Which orbitals give the best lower bound from a few operators: one C=C bond of methylenecyclobutane with its H6–C1–C2–C3 dihedral at 80°

Methylenecyclobutane (C₅H₈, SMILES C=C1CCC1, with its heavy atoms numbered from the left), turned about its C1–C2 bond so that the dihedral H6–C1–C2–C3 is 80° (from 0°). Bond lengths in Å: C1–C2 1.32. We keep 4 electrons in 4 localized RHF/6-31G orbitals, and freeze the other 34. Filled in the mean field: 1 = σ(C1–C2), 2 = π(C1–C2). Empty: 3 = π*(C1–C2), 4 = σ*(C1–C2).

Let a_p and b_p remove an up and a down electron from orbital p, and E_pq = a_p†a_q + b_p†b_q. Then H = Σ h_pq E_pq + ½ Σ (pq|rs) (E_pq E_rs − δ_qr E_ps) is defined by these rounded integrals, with h_pq = h_qp and (pq|rs) = (qp|rs) = (rs|pq). Any others are set to zero. That can drop small repulsion integrals. With that and the rounding, this H is only a model of the active space. Energies are in millihartree.
h11 = −2602, h22 = −1715, h33 = −1525, h44 = −1241, h14 = −14, h23 = −3
(11|11) = 765, (11|22) = 505, (11|33) = 530, (11|44) = 691, (22|22) = 443, (22|33) = 452, (22|44) = 493, (33|33) = 511, (33|44) = 534, (44|44) = 679
(12|12) = 58, (13|13) = 32, (14|14) = 146, (23|23) = 127, (24|24) = 28, (34|34) = 42
(11|14) = −12, (11|23) = −12, (22|14) = 16, (22|23) = 22, (33|14) = −33, (33|23) = −39, (44|14) = −5, (44|23) = −5
(12|13) = −5, (12|24) = 6, (12|34) = 44, (13|24) = 27, (13|34) = −11, (14|23) = 103

E₀ is the lowest energy of this finite-basis H for 4 electrons with total spin 0. ⟨H⟩ is linear in the moments γ_pq = ⟨E_pq⟩ and Γ(pq|rs) = ⟨E_pq E_rs⟩ − δ_qr γ_ps, the spin-free one- and two-electron reduced density matrices (RDMs). As H is real, we can take the state to be real, with γ_pq = γ_qp and Γ(pq|rs) = Γ(rs|pq) = Γ(qp|sr). Minimizing ⟨H⟩ over all values of the moments that meet a chosen set of necessary conditions is a semidefinite program, and gives a lower bound (the variational 2-RDM method, or bootstrap).

Our operators are the excitations E_pq, the triplet excitations M_pq = √6 b_p†a_q, the singlet pairs S_pq = b_q a_p + b_p a_q, the triplet pairs T_pq = √6 a_q a_p, the hole pairs S† and T†, and c_p = √2 a_p and c†. The square roots only clear fractions. Averaging a state over all directions of its spin leaves γ and Γ unchanged, so we always do so, for trial states too. Then γ and Γ determine the averages of our operators' products. Normal ordering gives
⟨E_pq†E_rs⟩ = δ_pr γ_qs + Γ(qp|rs)
⟨M_pq†M_rs⟩ = 3δ_pr γ_qs − Γ(qp|rs) − 2Γ(qs|rp)

The N-representability conditions that we impose are:
- Sum rules, two for the number of electrons and one for the total spin: Σ γ_pp = 4, Σ_r Γ(pq|rr) = 3γ_pq and Σ_r Γ(pr|rq) = 0.
- Box bounds: 0 ≤ γ_pp ≤ 2, 0 ≤ Γ(pp|qq) ≤ 4, and any other γ is within ±1 and Γ within ±2.
- ⟨A†A⟩ ≥ 0 for each single operator A above.
- The square O†O has ⟨O†O⟩ ≥ 0 for every real combination O of the operators in a chosen basis, so that their moment matrix ⟨A†B⟩ is positive semidefinite. It has a block for each type of operator, and the constant 1 counts as type E. Complete blocks give the P (S, T), Q (S†, T†) and G (E, M) conditions.

This H is small enough to diagonalize, so we do that first. To make a trial state, we take the main kets of the exact lowest state, and optimize and round their amplitudes. This trial state, which we don't normalize, gives an upper bound. In its kets, pq creates the singlet pair a_p†b_q† + a_q†b_p†, and pp creates a_p†b_p†.
ψ = 200|11 22⟩ − 38|11 33⟩ − 10|22 44⟩ − 7|11 23⟩ + 5|12 34⟩ − 5|14 23⟩ − 3|11 44⟩ − 3|22 33⟩ + 3|33 44⟩
Its energy is U ≈ −5570.239, and its correlation energy, counted from its first ket, is 48. The orbitals hold 1.99, 1.92, 0.08 and 0.01 electrons. By the gap we mean U minus the lower bound, and by a gain or loss a rise or fall of the lower bound. We also solve with complete blocks beforehand, and use that bound and E₀ to judge our progress and decide when to stop.

We start with these operators in the basis:
Complete blocks: S, T
The bound is then −5745.1.

A complete block is the same condition in any orbitals, but a few operators are not, and nor are the box bounds. We add up to 17 operators in these orbitals, and then start again in atom-centred orbitals that span the same space. To set that budget, we made a first run in each set of orbitals, not shown here. Each could go past 16 operators while its gap was still large, but had to stop once it had 28 or more. They added 17 and 23 respectively. We took the smallest number, but at least 16. At each step we look for single operators or small groups that would rule out the current minimizer, and shortlist them, mainly by cheap estimates that use ψ. We try each candidate by solving again, and keep the one that raises the bound most per operator. Those that we show or work through are picked afterwards: the winner, and a sample that favours large gains and violations. Choices are made before rounding, and ties or very near ties are broken arbitrarily. Gains, losses and computed bounds follow from the rounded gaps, so a very small gain or loss shows as zero. Moments, matrix entries, weights and other diagnostics are each rounded from unrounded values, so they can disagree in the last digits, or show as zero when small. Numbers are computed in floating point unless they are called proved. Proved bounds are rounded outwards, and the windows between them come from the printed numbers, as do percentages. By the minimizer we mean the optimal moments, taken near their analytic centre if they aren't unique.

The dual solution is a certificate: it writes ⟨H⟩ as the bound plus nonnegative terms, such as weighted squares. A term's slack is its value in ψ, so the slacks add up to the gap and show where the bound, or ψ, falls short. In a tight certificate, an operator's square can therefore have a large weight only if the operator nearly annihilates ψ. A certificate's split into squares isn't unique, so squares that we quote in different places can come from different splits. In tables, O combines the new operators, and perhaps some already in the basis, so that its square has a negative average at the minimizer.

Step 1. The gap is 174.9. We try 22 candidates, and show 6.
Slack in each block or other part of the certificate, leaving out any that rounds to zero: single operators 1, S 135, T 39.
The off-diagonal moments that lower the minimizer's energy most, relative to ψ, are Γ(12|12) = −1.92 (0.01 in ψ; coefficient 58 in ⟨H⟩, counting every term with this moment), Γ(14|23) = −0.64 (−0.15 in ψ; coefficient 206 in ⟨H⟩), Γ(14|14) = −0.29 (−0.10 in ψ; coefficient 146 in ⟨H⟩) and Γ(14|32) = −0.02 (0.03 in ψ; coefficient 206 in ⟨H⟩).
add | O | ⟨O†O⟩ | in ψ | gain
E12, E21 | E12 + E21 | −3.8 | 0.11 | 90.4
M11, M23 | M11 + 0.7 M23 | −0.38 | 0.12 | 4.8
M12, M21 | M12 − M21 | −11 | 0.3 | 90.8
M14, M22 | M22 − 0.8 M14 | −0.19 | 0.033 | 1.4
S11†, S22† | S11† + S22† | −7.4 | 0.18 | 87.4
S22†, S23† | S23† + 0.8 S22† | −0.39 | 0.064 | 6.2
We keep M12 and M21.

Step 2. The gap is 84.1. We try 22 candidates, and show 8.
Slack by part: single operators 1, M 1, S 41, T 41.
(a) The minimizer has Γ(14|23) = −0.66 (−0.15 in ψ; coefficient 206 in ⟨H⟩), γ22 = 1.86, γ33 = 0.14, γ44 = 0.06, Γ(14|32) = −0.04, Γ(14|41) = 0.00, Γ(23|23) = −0.47 and Γ(23|32) = 0.01. For O = E14 + 0.6 E23 + 0.4 E32,
⟨O†O⟩ = [γ44 + Γ(14|41)] + 0.36[γ33 + Γ(23|32)] + 0.16[γ22 + Γ(23|32)] + 1.2Γ(14|32) + 0.8Γ(14|23) + 0.48Γ(23|23) = 0.06 + 0.05 + 0.30 − 0.05 − 0.53 − 0.23 = −0.40, against 0.11 in ψ.
Adding E14, E23 and E32 gains 46.4.
(b) The minimizer has Γ(11|23) = 0.29 (−0.11 in ψ; coefficient −24 in ⟨H⟩), γ11 = 1.94, Γ(11|11) = 1.94, Γ(12|31) = 0.09 and Γ(22|33) = 0.01. For O = M11 + 0.7 M23,
⟨O†O⟩ = [3γ11 − 3Γ(11|11)] + 0.49[3γ33 − 2Γ(22|33) − Γ(23|32)] − 1.4[Γ(11|23) + 2Γ(12|31)] = 0.00 + 0.19 − 0.66 = −0.47, against 0.12 in ψ.
Adding M11 and M23 gains 7.1, though neither helps alone.
Gains from other candidates: M11 and M14 → 5.8; M13 → 7.1; M22 and M23 → 7.6; M22, M23 and M32 → 8.0; M43 → 1.4; S12† and S13† → 7.6.
We keep E14, E23 and E32. The new certificate has E32 in the square of E14 + 0.29 E23 + 0.2 E32, with weight 339, and its cross terms with E32 supply 135 of the coefficient 206 of Γ(14|23) in ⟨H⟩.

Step 3. The gap is 37.7. We try 22 candidates, and show 8.
Terms with most slack, taking at most one from each block: the square of S13 − 0.49 S34 − 0.46 S24 − 0.3 S12 with weight 42 has 10; the square of E14 + 0.29 E23 + 0.2 E32 with weight 339 has 7; the square of T34 + 0.49 T24 + 0.45 T13 − 0.08 T12 with weight 46 has 2.3.
(a) The minimizer has Γ(11|23) = 0.28 (−0.11 in ψ; coefficient −24 in ⟨H⟩), γ22 = 1.88, γ23 = 0.06, γ33 = 0.12, Γ(11|22) = 3.73, Γ(11|33) = 0.20, Γ(12|21) = −1.87, Γ(12|31) = 0.15 and Γ(13|31) = −0.11. For O = M12 + M13,
⟨O†O⟩ = [3γ22 − 2Γ(11|22) − Γ(12|21)] + [3γ33 − 2Γ(11|33) − Γ(13|31)] + 2[3γ23 − 2Γ(11|23) − Γ(12|31)] = 0.05 + 0.07 − 1.06 = −0.94, against 0.036 in ψ.
Adding M13 gains 8.9.
(b) The minimizer has Γ(14|23) = −0.25 (−0.15 in ψ; coefficient 206 in ⟨H⟩) and Γ(14|14) = −0.25 (−0.10 in ψ; coefficient 146 in ⟨H⟩). For A = E14, B = E23, C = E32 and D = E41,
⟨A†A⟩ = γ44 + Γ(14|41) = 0.037
⟨A†B⟩ = Γ(14|32) = 0.047, ⟨B†B⟩ = γ33 + Γ(23|32) = 0.13
⟨A†C⟩ = Γ(14|23) = −0.253, ⟨B†C⟩ = Γ(23|23) = −0.43, ⟨C†C⟩ = γ22 + Γ(23|32) = 1.90
⟨A†D⟩ = Γ(14|14) = −0.25, ⟨B†D⟩ = Γ(14|23) = −0.25, ⟨C†D⟩ = Γ(14|32) = 0.05, ⟨D†D⟩ = γ11 + Γ(14|41) = 1.97
So O = A + 0.6B + 0.3C + 0.2D has ⟨O†O⟩ = −0.071, against 0.052 in ψ.
Adding E41 gains 11.3.
Gains from other candidates: E11 and E22 → 13.3; E22 → 1.0; M22 and M23 → 10.5; M31 → 0.3; M42 → 0.2; S12† and S13† → 10.2.
We keep E41, which moves an electron from σ(C1–C2) to σ*(C1–C2). The new certificate has E41 in the square of E14 + 0.3 E23 + 0.16 E32 + 0.1 E41, with weight 356, and its cross terms with E41 supply 70 of the coefficient 146 of Γ(14|14) in ⟨H⟩.

Steps 4 to 10, showing only what we keep:
step | gap | add | O | ⟨O†O⟩ | in ψ | gain
4 | 26.35 | M13 | M12 + M13 | −1.0 | 0.04 | 10.55
5 | 15.80 | M24 | M12 − M24 | −0.34 | 0.036 | 3.04
6 | 12.76 | E33 | E14 − 0.2 E33 + 0.1 E32 + 0.1 E41 | −0.0069 | 0.012 | 1.82
7 | 10.94 | S11†, S22†, S33† | S11† + S22† + 0.3 S33† | −0.17 | 0.051 | 1.67
8 | 9.27 | 1, E22 | E23 + 0.2 E22 + 0.2 E32 + 0.1 E41 − 0.3 | −0.013 | 0.0065 | 2.77
9 | 6.50 | S44† | S11† + 0.7 S22† + 0.2 S33† + 0.1 S44† | −0.025 | 0.017 | 0.51
10 | 5.99 | E12, E43 | E12 + 0.5 E43 | −0.015 | 0.0022 | 1.02

With 17 operators added, the bound is −5575.21 and the gap is 4.97.

The sum-of-squares certificate for the conditions that we chose, rounded to rational numbers and verified in exact arithmetic, proves E₀ ≥ −5575.22. These are some of its main squares:
weight | operator | slack
504 | E14 + 0.21 E23 + 0.12 E32 − 0.12 + … | 0.6
121 | E23 + 0.19 E32 + 0.17 E22 − 0.26 + … | 0.2
73 | E33 + 0.99 E22 − 1.98 | 0.1
To see why E14 and E32 go together, note that E14|14 23⟩ = 2 E32|11 22⟩ and E14|12 34⟩ = −E32|11 22⟩. In ψ, |14 23⟩, |12 34⟩ and |11 22⟩ have amplitudes −5, 5 and 200, so they cancel in E14 + 0.075 E32. Its square averages to 0.0050 in ψ, against 0.016 for E14 alone.
Note that E23|11 33⟩ = E32|11 22⟩. These kets have amplitudes −38 and 200 in ψ, so they cancel in E23 + 0.19 E32. Its square averages to 0.016 in ψ, against 0.085 for E23 alone.
The sum E22 + E33 counts the electrons in π(C1–C2) and π*(C1–C2) together, and that number fluctuates much less than its parts: its variance is 0.0017 in ψ, against 0.14 for E33 alone.

With the trial state, we have proved −5575.22 ≤ E₀ ≤ −5570.23, a window of 4.99, or 10% of ψ's correlation energy. Our earlier diagonalization gave E₀ ≈ −5570.48, so the lower bound is off by 4.74 and the upper by 0.25.

Now take atom-centred orbitals. In terms of the first set of orbitals χ, they are:
1 = sp(C1→C2) ≈ 0.70χ1 + 0.72χ4
2 = sp(C2→C1) ≈ 0.72χ1 − 0.70χ4
3 = p(C1) ≈ 0.78χ2 + 0.62χ3
4 = p(C2) ≈ 0.62χ2 − 0.78χ3
The integrals are rounded afresh, so E₀ may change a little:
h11 = −1914, h22 = −1930, h33 = −1644, h44 = −1595, h12 = −681, h34 = −92
(11|11) = 833, (11|22) = 561, (11|33) = 601, (11|44) = 413, (22|22) = 871, (22|33) = 407, (22|44) = 642, (33|33) = 574, (33|44) = 330, (44|44) = 623
(12|12) = 15, (13|13) = 72, (14|14) = 3, (23|23) = 4, (24|24) = 80, (34|34) = 5
(11|12) = 22, (11|34) = −14, (22|12) = 20, (22|34) = −15, (33|12) = 2, (33|34) = −13, (44|34) = −17
(12|34) = 5, (13|14) = 4, (13|23) = 6, (13|24) = 19, (14|23) = 2, (14|24) = 4, (23|24) = 4

As before, we first diagonalize H, solve with complete blocks, and make a trial state:
ψ = 100|12 34⟩ + 89|22 33⟩ + 87|11 34⟩ + 85|22 34⟩ + 82|12 33⟩ + 61|11 33⟩ + 55|11 44⟩ + 49|12 44⟩ + 36|22 44⟩ + 8|13 24⟩ − 5|33 44⟩ − 4|11 22⟩
Its energy is U ≈ −5575.813, and its correlation energy, counted from the determinant of its most occupied natural orbitals, is 49. The orbitals hold 0.98, 1.02, 1.16 and 0.84 electrons.

With the same starting basis, the bound is −5757.6.

Step 1. The gap is 181.8. We try 22 candidates, and show 11.
Terms with most slack: the square of S22 + 0.94 S11 + 0.77 S33 + 0.56 S34 + … with weight 17 has 106; the square of T24 + 0.82 T13 − 0.71 T14 − 0.61 T23 with weight 99 has 25.
(a) The minimizer has Γ(13|24) = −0.89 (0.01 in ψ; coefficient 38 in ⟨H⟩) and Γ(13|23) = −0.69 (0.00 in ψ; coefficient 12 in ⟨H⟩). For A = M23, B = M41 and C = M31,
⟨A†A⟩ = 3γ33 − 2Γ(22|33) − Γ(23|32) = 1.82
⟨A†B⟩ = −2Γ(13|24) − Γ(14|23) = 2.68, ⟨B†B⟩ = 3γ11 − 2Γ(11|44) − Γ(14|41) = 1.87
⟨A†C⟩ = −3Γ(13|23) = 2.07, ⟨B†C⟩ = −2Γ(11|34) − Γ(13|41) = −0.89, ⟨C†C⟩ = 3γ11 − 2Γ(11|33) − Γ(13|31) = 2.24
So O = A − 0.9B − 0.7C has ⟨O†O⟩ = −4.4, against 1.9 in ψ.
Adding M23, M31 and M41 gains 66.5.
(b) The minimizer has Γ(13|24) = −0.89 (0.01 in ψ; coefficient 38 in ⟨H⟩) and Γ(13|23) = −0.69 (0.00 in ψ; coefficient 12 in ⟨H⟩). For A = M23, B = M41, C = M31 and D = M13,
⟨A†A⟩ = 3γ33 − 2Γ(22|33) − Γ(23|32) = 1.82
⟨A†B⟩ = −2Γ(13|24) − Γ(14|23) = 2.68, ⟨B†B⟩ = 3γ11 − 2Γ(11|44) − Γ(14|41) = 1.87
⟨A†C⟩ = −3Γ(13|23) = 2.07, ⟨B†C⟩ = −2Γ(11|34) − Γ(13|41) = −0.89, ⟨C†C⟩ = 3γ11 − 2Γ(11|33) − Γ(13|31) = 2.24
⟨A†D⟩ = −2Γ(12|33) − Γ(13|32) = −1.04, ⟨B†D⟩ = −3Γ(13|14) = 2.01, ⟨C†D⟩ = −3Γ(13|13) = 1.55, ⟨D†D⟩ = 3γ33 − 2Γ(11|33) − Γ(13|31) = 2.53
So O = A − B − 0.8C + 0.7D has ⟨O†O⟩ = −10, against 0.5 in ψ.
Adding M13, M23, M31 and M41 gains 89.6.
Gains from other candidates: E13, E23, E31 and E41 → 31.8; E13, E24, E31 and E41 → 30.6; E13, E24 and E32 → 19.8; E23, E31 and E41 → 22.1; E24, E31 and E41 → 20.0; M13, M23 and M41 → 63.8; M14 and M32 → 38.5; M33 and M43 → 3.9; S12†, S22†, S33† and S34† → 84.8.
We keep M13, M23, M31 and M41. The operator M13 + M23 puts an electron into the bonding combination of sp(C1→C2) and sp(C2→C1), φ1 + φ2 (where φ_p is orbital p), which already holds 1.99 electrons. So its square averages to only 0.045 in ψ, against 1.9 for M13 alone. The new certificate has M13 in the square of M23 − 0.95 M41 − 0.7 M31 + 0.7 M13, with weight 10, and its cross terms with M13 supply 30 of the coefficient 72 of Γ(13|13) in ⟨H⟩.

Step 2. The gap is 92.2. We try 22 candidates, and show 8.
Terms with most slack: the square of T24 + 0.86 T13 − 0.68 T14 − 0.64 T23 with weight 88 has 26; the square of S22 − 0.94 S12 + 0.46 S44 + 0.44 S11 + … with weight 111 has 16.
Off the diagonal, the energy is lowered most by Γ(24|24) = −0.23 (−0.01 in ψ; coefficient 80 in ⟨H⟩), Γ(13|42) = −0.83 (−0.46 in ψ; coefficient 38 in ⟨H⟩) and Γ(13|24) = −0.23 (0.01 in ψ; coefficient 38 in ⟨H⟩).
add | O | ⟨O†O⟩ | in ψ | gain
E14, E24 | E14 + 0.7 E24 | −0.48 | 0.061 | 9.4
E31, E42 | E31 + 0.9 E42 | −0.51 | 0.028 | 5.7
M11, M21 | M21 + 0.7 M11 | −1.5 | 0.08 | 10.3
M11, M22 | M11 + M22 | −2.0 | 0.02 | 9.9
M24 | M24 − M41 + 0.8 M13 − 0.8 M31 | −0.44 | 0.44 | 1.5
M33, M44 | M33 + M44 | −2.0 | 0.02 | 9.9
S13†, S23† | S13† + 0.9 S23† | −1.1 | <0.01 | 9.8
S14†, S24† | S24† + 0.9 S14† | −1.1 | 0.01 | 9.2
We keep M11 and M21. The operator M11 + M21 puts an electron into the bonding combination of sp(C1→C2) and sp(C2→C1), φ1 + φ2, which already holds 1.99 electrons. So its square averages to only 0.048 in ψ, against 1.6 for M11 alone. The new certificate has M11 in the square of M21 + 0.72 M11, with weight 10.

Step 3. The gap is 81.9. We try 23 candidates, and show 10.
Slack by part: M 5, S 38, T 39.
add | O | ⟨O†O⟩ | in ψ | gain
E11, E33, E34, E44 | E44 − 0.9 E11 + 0.7 E34 − 0.6 E33 | −0.71 | 0.39 | 24.2
E11, E34, E44 | E11 − 0.9 E44 − 0.3 E34 | −0.27 | 0.44 | 7.3
E21, E22, E33 | E22 − 0.6 E33 − 0.4 E21 | −0.22 | 0.20 | 18.0
M14 | M14 − M41 + 0.8 M23 − 0.7 M31 | −0.33 | 0.63 | 1.6
M14, M24 | M14 − 0.9 M41 + 0.7 M24 − 0.6 M31 | −0.71 | 0.37 | 2.6
M14, M24, M32 | M14 + 0.8 M24 − 0.8 M32 − 0.8 M41 | −0.89 | 0.27 | 5.1
M14, M42 | M14 − 0.9 M42 + 0.8 M23 − 0.8 M31 | −0.61 | 0.46 | 4.0
M24 | M41 − 0.9 M24 − 0.7 M13 + 0.7 M31 | −0.37 | 0.48 | 1.9
M24, M32 | M24 − M32 − 0.9 M41 + 0.8 M13 | −0.73 | 0.41 | 3.8
S12†, S22†, S34†, S44† | S44† + 0.9 S22† + 0.7 S34† + 0.6 S12† | −0.82 | 0.080 | 3.5
We keep E11, E33, E34 and E44. The operator E33 − 1.2 E34 takes an electron from the antibonding combination of p(C1) and p(C2), φ3 − 1.2φ4, which holds only 0.08 electrons. So its square averages to only 0.27 in ψ, against 1.7 for E33 alone. The new certificate has E33 in the square of E44 + 0.96 E34 − 0.95 E33 − 0.81 E11, with weight 48, and its cross terms with E33 supply −89 of the coefficient −184 of γ34 in ⟨H⟩.

Step 4. The gap is 57.7. We try 22 candidates, and show 8.
Terms with most slack: the square of E44 + 0.96 E34 − 0.95 E33 − 0.81 E11 with weight 48 has 18; the square of T24 − 0.69 T14 − 0.2 T23 + 0.15 T13 with weight 107 has 9; the square of S44 + 0.91 S11 − 0.79 S12 − 0.62 S34 + … with weight 53 has 8.
Off the diagonal, the energy is lowered most by Γ(24|24) = −0.18 (−0.01 in ψ; coefficient 80 in ⟨H⟩), Γ(13|42) = −0.61 (−0.46 in ψ; coefficient 38 in ⟨H⟩) and Γ(34|44) = 0.43 (0.34 in ψ; coefficient −34 in ⟨H⟩).
add | O | ⟨O†O⟩ | in ψ | gain
1 | E33 − 0.5 E34 + 0.4 E11 − 1.1 | −0.058 | 0.084 | 4.7
E12 | E11 − 0.6 E12 − 0.5 E44 | −0.10 | 0.086 | 18.7
E22 | E33 − 0.5 E22 − 0.5 E34 − 0.2 E44 | −0.089 | 0.16 | 4.7
M12, M22 | M12 + 0.9 M22 | −0.65 | 0.026 | 7.6
M22 | M22 + 0.9 M11 | −0.35 | 0.030 | 7.5
M24 | M41 − 0.9 M24 + 0.9 M31 + 0.8 M23 | −0.33 | 0.39 | 0.5
S14†, S23†, S24† | S24† + 0.5 S14† + 0.4 S23† | −0.44 | 0.017 | 7.8
S14†, S24† | S24† + 0.8 S14† | −0.43 | 0.008 | 7.3
We keep E12, which moves an electron from sp(C2→C1) to sp(C1→C2). The operator E12 − E11 takes an electron from the antibonding combination of sp(C2→C1) and sp(C1→C2), φ2 − φ1, which holds only 0.013 electrons. So its square averages to only 0.037 in ψ, against 1.6 for E12 alone. The new certificate has E12 in the square of E11 − 0.63 E12 − 0.49 E44 + 0.28 E33 + …, with weight 189, and its cross terms with E12 supply −240 of the coefficient −1362 of γ12 in ⟨H⟩.

Step 5. The gap is 39.0. We try 22 candidates, and show 7.
Terms with most slack: the square of E11 − 0.63 E12 − 0.49 E44 + 0.28 E33 + … with weight 189 has 13; the square of S22 + 0.82 S44 − 0.7 S12 − 0.33 S34 + … with weight 83 has 7; the square of T24 − 0.67 T14 − 0.29 T23 + 0.12 T13 with weight 96 has 5.
Off the diagonal, the energy is lowered most by Γ(24|24) = −0.18 (−0.01 in ψ; coefficient 80 in ⟨H⟩), Γ(13|24) = −0.08 (0.01 in ψ; coefficient 38 in ⟨H⟩), Γ(13|42) = −0.55 (−0.46 in ψ; coefficient 38 in ⟨H⟩) and Γ(34|44) = 0.39 (0.34 in ψ; coefficient −34 in ⟨H⟩).
add | O | ⟨O†O⟩ | in ψ | gain
E13, E14 | E14 − 0.8 E13 | −0.040 | 0.067 | 2.0
E21 | E11 − 0.6 E44 − 0.5 E12 + 0.2 E21 − 0.14 E34 | −0.014 | 0.041 | 1.5
E43 | E44 − 0.7 E33 + 0.6 E34 − 0.4 E11 − 0.4 E43 | −0.069 | 0.069 | 7.2
M14, M32, M42 | M14 − M32 + 0.9 M23 − 0.9 M42 | −1.7 | 0.53 | 4.5
M24 | M24 − M41 − 0.9 M31 + 0.6 M13 | −0.47 | 0.50 | 1.5
M24, M32, M42 | M24 − M32 + 0.8 M13 − 0.8 M42 | −1.5 | 0.33 | 4.4
M42 | M23 + 0.8 M13 − 0.7 M31 − 0.7 M42 | −0.59 | 0.18 | 2.0
We keep E43, which moves an electron from p(C1) to p(C2). The operator E43 − 1.2 E44 takes an electron from the antibonding combination of p(C1) and p(C2), φ3 − 1.2φ4, which holds only 0.08 electrons. So its square averages to only 0.29 in ψ, against 1.8 for E43 alone. The new certificate has E43 in the square of E11 − 0.72 E44 − 0.63 E12 + 0.22 E43 + …, with weight 175, and its cross terms with E43 supply −56 of the coefficient −184 of γ34 in ⟨H⟩.

Steps 6 to 10, showing only what we keep:
step | gap | add | O | ⟨O†O⟩ | in ψ | gain
6 | 31.8 | M24 | M24 − M41 − 0.9 M31 + 0.6 M13 | −0.92 | 0.50 | 5.1
7 | 26.72 | 1 | E33 − 0.4 E34 + 0.2 E43 − 1 | −0.028 | 0.015 | 4.97
8 | 21.75 | E21 | E11 − 0.5 E12 + 0.3 E21 − 0.27 E44 − 0.6 | −0.018 | 0.011 | 7.04
9 | 14.71 | M42 | M23 + M41 + 0.9 M13 − 0.9 M42 | −0.80 | 0.040 | 4.35
10 | 10.36 | M14 | M14 + 0.9 M24 − 0.8 M42 − 0.7 M31 | −0.42 | 0.19 | 1.55

With 17 operators added, the bound is −5584.62 and the gap is 8.81.

The sum-of-squares certificate for the conditions that we chose, rounded to rational numbers and verified in exact arithmetic, proves E₀ ≥ −5584.63. These are some of its main squares:
weight | operator | slack
575 | E11 + 0.56 E33 + 0.46 E21 − 1.94 + … | 0.7
193 | S12 − 0.62 S22 − 0.53 S11 + … | 0.3
159 | S13 − 0.77 S23 − 0.09 S14 | 1.0

With the trial state, we have proved −5584.63 ≤ E₀ ≤ −5575.81, a window of 8.82, or 18% of ψ's correlation energy. Our earlier diagonalization gave E₀ ≈ −5575.84, so the lower bound is off by 8.79 and the upper by 0.03.

Each set of orbitals has its own trial state, and complete blocks would leave them gaps of 1.314 and 1.082. So to compare them, we give how far each gap is above that:
operators added, at most | localized orbitals | atom-centred orbitals
0 | 173.6 | 180.7
3 | 82.8 | 180.7
7 | 14.49 | 80.8
10 | 9.63 | 56.6
14 | 5.19 | 20.67
17 | 3.66 | 7.73